Two bosons and an impurity in a one-dimensional trap

Two identical bosons A of mass 4 and an atom B of mass 3 move on a continuous line, each in a harmonic trap with ħ = ω = 1. Pairs repel by gδ(x − x′), with g(AA) = 0 and g(AB) = 3. E is the second level of even parity of the internal motion, without the centre of mass's ½.

Bounds are rounded outwards (lower ones down, upper ones up). Gaps come from the printed numbers.

In mass-scaled coordinates this is a plane oscillator, where a pair of reduced mass μ makes a δ line of strength γ = g√μ: 3√(12/7) = 3.9279 for AB. Each ordering fills a wedge of angle φ, with cos²φ = 2 × (12/7)/4² = 3/14 (62.425°) for AAB and cos²φ = (12/7) × (12/7)/3² = 16/49 (55.150°) for ABA. Free levels are 1, 3, 3, 5, 5, 5, 7, 7, …, and hard cores on all three pairs give 1 + 180°/55.150° in ABA, so 3 ≤ E ≤ 4.264.

In the free states with (2, 0) and (0, 2) quanta along and across AA, √π V = 2 × 3.9279 × [[139/392, 99/392], [99/392, 251/392]] ≈ [[2.786, 1.984], [1.984, 5.030]], with eigenvalues 1.629 and 6.187, so first order estimates 3 + 1.629/√π = 3.919.

Weinstein weakens each line by letting it act on only n Hermite modes. With G their free resolvent, each negative eigenvalue of 1/γ + G(ε) is a level lifted above ε. One mode for each line lifts this level by less than 0.01.

Rayleigh–Ritz with polynomials in each wedge's polar coordinates gives upper bounds. Gaps are relative to the shift from 3, about 0.765.
n | trial functions | lower | upper | gap | time
1 | hard cores | 3.00 | 4.27 | 166% | 40 ms
2 | 15 | 3.763 | 3.809 | 6.0% | 50 ms
4 | 45 | 3.76494 | 3.76544 | 0.065% | 60 ms
8 | 91 | 3.76527 | 3.76543 | 0.021% | 70 ms
16 | 191 | 3.765369 | 3.765419 | 0.0065% | 0.12 s
32 | 305 | 3.765401 | 3.765419 | 0.0024% | 0.24 s
So 3.765401 ≤ E ≤ 3.765419.

The same methods enclose the other low levels of this symmetry.
level | free | bounds (lower at n = 8) | all cores hard
lowest | 1 | [2.22807, 2.22891] | 1 + 180°/62.425° ≈ 3.883 in AAB
third | 3 | [4.1710, 4.1732] | 3 + 180°/62.425° ≈ 5.883 in AAB
fourth | 5 | [5.163573, 5.163574] | 3 + 180°/55.150° ≈ 6.264 in ABA
fifth | 5 | [5.69476, 5.69520] | 1 + 360°/62.425° ≈ 6.767 in AAB
sixth | 5 | [6.1240, 6.1282] | 5 + 180°/62.425° ≈ 7.883 in AAB

Scaling all couplings:
g(AB) | lower at n = 16 | upper
0.3 | 3.0966275 | 3.0966289
1.5 | 3.478616 | 3.478656
6 | 3.993176 | 3.993203
30 | 4.2090404 | 4.2090416